Confining the equilibrium size of ¹A₁ in two electrons on charges 1/3, 3/2, 1/3, 1/3 and 1/3 (centred tetrahedron)

Two electrons move in the continuum around fixed point charges: X(2), X(3), X(4) and X(5) form a regular tetrahedron, at a distance R from X(1) at its centre. In atomic units Ĥ = h₁ + h₂ + 1/r₁₂ + C/R, with h = −∇²/2 − (1/3)/r_X(1) − (3/2)/r_X(2) − (1/3)/r_X(3) − (1/3)/r_X(4) − (1/3)/r_X(5). Here C/R is the centres' exact repulsion, so C is 3·(1/9)/1 + (1/2)/1 + 3·(1/9)/1.633 + 3·(1/2)/1.633 ≈ 1.956. The point group is C3v, with X(1) at (0, 0, 0.41)R, X(2) at (0, 0, −0.59)R and X(3) at (0.94, 0, 0.75)R and the others placed by symmetry. E(R) is the lowest level in ¹A₁ (totally symmetric). Where is its minimum, with the shape held fixed?

Bounds are rounded outwards (lower ones down, upper ones up), C is rounded down in the bound for small R, and each chord's constant term comes from its rounded slope. Gaps and the percentage come from the printed numbers, and the gaps are rounded up.

At each size, h is replaced by certified lower bounds on its levels, and 1/r₁₂ by the smaller (Q r₁₂ Q)⁻¹ on a set Q of orbital pairs. That is Bazley's lower bound on E, and it also gives a ρ below the next level. A normalized ψ of K correlated Gaussians gives the upper bound λ, with residual r = (Ĥ − λ)ψ. For a shift c that makes Ĥ + c positive, (Ĥ − E)(Ĥ − ρ)/(Ĥ + c) ≥ 0. This weighted form of Temple's inequality puts E within the gap μ(ρ + c)/(ρ − λ) of λ, for a certified μ ≥ ⟨r|(Ĥ + c)⁻¹|r⟩, rounded up far enough to cover the rounding of λ. An uncertified scan with a small basis locates the well and guides the choice of sizes. At R = 1.91, where ρ = −1.092 and c = 5.976:

K | λ | weighted gap
8 | −1.466 | 0.0127·4.884/0.374 ≤ 0.166
16 | −1.4715 | 0.00294·4.884/0.3795 ≤ 0.0379
32 | −1.47263 | 0.000424·4.884/0.38063 ≤ 0.00545
64 | −1.472798 | 4.41×10⁻⁵·4.884/0.380798 ≤ 0.000566
128 | −1.4728144 | 6.06×10⁻⁶·4.884/0.3808144 ≤ 0.0000778
256 | −1.4728163 | 9.04×10⁻⁷·4.884/0.3808163 ≤ 0.0000116

The well's lowest upper bound is U = −1.4728163, at R = 1.91. Other sizes, each with its own c, can do with fewer Gaussians where they lie well above that:

R | Bazley | ρ | K | λ | weighted gap | best lower bound L | seconds
0.65 | −1.0058 | 0.073 | 8 | −0.9633 | 0.0157·5.664/1.0363 ≤ 0.0859 | −1.0058 | 8.0
1.15 | −1.4449 | −0.747 | 32 | −1.41261 | 0.000466·4.953/0.66561 ≤ 0.00347 | −1.41608 | 12
1.47 | −1.4953 | −0.944 | 64 | −1.461123 | 4.76×10⁻⁵·4.926/0.517123 ≤ 0.000454 | −1.461577 | 24
1.65 | −1.5037 | −1.016 | 128 | −1.4697086 | 5.45×10⁻⁶·4.799/0.4537086 ≤ 0.0000577 | −1.4697663 | 55
1.76 | −1.5060 | −1.052 | 128 | −1.4719319 | 5.95×10⁻⁶·4.837/0.4199319 ≤ 0.0000686 | −1.4720005 | 52
1.82 | −1.5068 | −1.069 | 256 | −1.4725249 | 1.18×10⁻⁶·4.857/0.4035249 ≤ 0.0000143 | −1.4725392 | 180
1.853 | −1.5070 | −1.078 | 256 | −1.4727052 | 9.60×10⁻⁷·4.867/0.3947052 ≤ 0.0000119 | −1.4727171 | 220
1.874 | −1.5071 | −1.083 | 256 | −1.47277378 | 8.00×10⁻⁷·4.874/0.38977378 ≤ 0.00001001 | −1.47278379 | 190
1.885 | −1.5073 | −1.086 | 256 | −1.4727963 | 9.39×10⁻⁷·4.877/0.3867963 ≤ 0.0000119 | −1.4728082 | 190
1.91 | −1.5074 | −1.092 | 256 | −1.4728163 | 9.04×10⁻⁷·4.884/0.3808163 ≤ 0.0000116 | −1.4728279 | 190
1.935 | −1.5075 | −1.098 | 256 | −1.4727961 | 8.75×10⁻⁷·4.892/0.3747961 ≤ 0.0000115 | −1.4728076 | 170
1.947 | −1.5075 | −1.101 | 256 | −1.4727732 | 8.25×10⁻⁷·4.895/0.3717732 ≤ 0.0000109 | −1.4727841 | 180
1.97 | −1.5075 | −1.106 | 256 | −1.47270723 | 7.11×10⁻⁷·4.902/0.36670723 ≤ 0.00000951 | −1.47271674 | 200
2.01 | −1.5077 | −1.114 | 256 | −1.47253002 | 6.36×10⁻⁷·4.913/0.35853002 ≤ 0.00000872 | −1.47253874 | 190
2.07 | −1.5082 | −1.126 | 128 | −1.4721370 | 5.38×10⁻⁶·4.93/0.3461370 ≤ 0.0000767 | −1.4722137 | 48
2.17 | −1.5078 | −1.143 | 128 | −1.4712349 | 6.22×10⁻⁶·4.956/0.3282349 ≤ 0.0000940 | −1.4713289 | 48
2.33 | −1.5064 | −1.167 | 128 | −1.4694070 | 5.47×10⁻⁶·4.794/0.3024070 ≤ 0.0000868 | −1.4694938 | 50
2.57 | −1.5052 | −1.194 | 64 | −1.466375 | 3.60×10⁻⁵·4.845/0.272375 ≤ 0.000641 | −1.467016 | 21
2.95 | −1.5026 | −1.223 | 64 | −1.462075 | 3.01×10⁻⁵·4.914/0.239075 ≤ 0.000619 | −1.462694 | 21
3.5 | −1.5004 | −1.245 | 64 | −1.457915 | 2.20×10⁻⁵·4.997/0.212915 ≤ 0.000517 | −1.458432 | 21
4.2 | −1.5002 | −1.255 | 64 | −1.455601 | 1.40×10⁻⁵·5.08/0.200601 ≤ 0.000355 | −1.455956 | 19
4.5 | −1.5005 | −1.256 | 64 | −1.455254 | 1.17×10⁻⁵·5.11/0.199254 ≤ 0.000301 | −1.455555 | 17
4.8 | −1.5013 | −1.257 | 128 | −1.4551426 | 8.63×10⁻⁷·5.136/0.1981426 ≤ 0.0000224 | −1.4551650 | 52
5.1 | −1.5020 | −1.257 | 64 | −1.455180 | 9.78×10⁻⁶·5.16/0.198180 ≤ 0.000255 | −1.455435 | 17
6.2 | −1.4931 | −1.253 | 32 | −1.45593 | 6.49×10⁻⁵·5.232/0.20293 ≤ 0.00168 | −1.45761 | 16

Scaling lengths by R turns R²Ĥ into a kinetic energy plus R times a fixed potential, so R²E is concave and lies above its chords. Between sizes a and b, R²(E − U) is therefore at least its own chord less |U|(R − a)(b − R). Give each size with L > U the reach w = R√((L − U)/|U|), rounded down. By Cauchy–Schwarz, E stays above U between two sizes whose reaches add up to more than the step between them:

R | L − U | w | w + next w, against the step
0.65 | 0.4670163 | 0.366 | 0.591 > 0.5
1.15 | 0.0567363 | 0.225 | 0.353 > 0.32
1.47 | 0.0112393 | 0.128 | 0.203 > 0.18
1.65 | 0.0030500 | 0.075 | 0.1164 > 0.11
1.76 | 0.0008158 | 0.0414 | 0.0663 > 0.06
1.82 | 0.0002771 | 0.0249 | 0.0401 > 0.033
1.853 | 0.0000992 | 0.0152 | 0.024 > 0.021
1.874 | 0.00003251 | 0.0088 | 0.01322 > 0.011
1.885 | 0.0000081 | 0.00442 | —
1.91 | −0.0000116 | no reach | —
1.935 | 0.0000087 | 0.0047 | 0.0138 > 0.012
1.947 | 0.0000322 | 0.0091 | 0.0252 > 0.023
1.97 | 0.00009956 | 0.0161 | 0.0436 > 0.04
2.01 | 0.00027756 | 0.0275 | 0.0693 > 0.06
2.07 | 0.0006026 | 0.0418 | 0.1107 > 0.1
2.17 | 0.0014874 | 0.0689 | 0.1789 > 0.16
2.33 | 0.0033225 | 0.11 | 0.271 > 0.24
2.57 | 0.0058003 | 0.161 | 0.405 > 0.38
2.95 | 0.0101223 | 0.244 | 0.589 > 0.55
3.5 | 0.0143843 | 0.345 | 0.794 > 0.7
4.2 | 0.0168603 | 0.449 | 0.936 > 0.3
4.5 | 0.0172613 | 0.487 | 1.012 > 0.3
4.8 | 0.0176513 | 0.525 | 1.079 > 0.3
5.1 | 0.0173813 | 0.554 | 1.183 > 1.1
6.2 | 0.0152063 | 0.629 | —

For small R, uniting the centres and dropping the electrons' repulsion (1s², charge 17/6) gives E ≥ −289/36 + 1.956/R, which is at least 1.75 up to R = 0.2. Its reach there is 0.295, and 0.661 > 0.45 joins it to R = 0.65. Over R ≤ 6.2, then, E is lowest between R = 1.885 and 1.935 (±1.3%), which proves a local minimum. The chords there, rounded down to R²E ≥ 5.3080439 − 5.5921819R and 5.4375440 − 5.6599830R, keep E above −1.472883 and −1.472881, so that minimum is in [−1.472883, −1.4728163]. E is at least −1.4551650 at R = 4.8 and down to −1.45593 or less at 6.2, so a barrier separates the well from the latter size. Scaling a trial function of kinetic energy T from its own size a gives E(R) ≤ T(a/R)² + (λ − T)(a/R). That is weakest between R = 5.1 and 6.2, where T = 1.4569 and 1.4616, and keeps E below −1.441 all the way. So the barrier is between 0.0176513 and 0.031883 high. Bazley's bounds alone do not exceed U on both sides, at these sizes.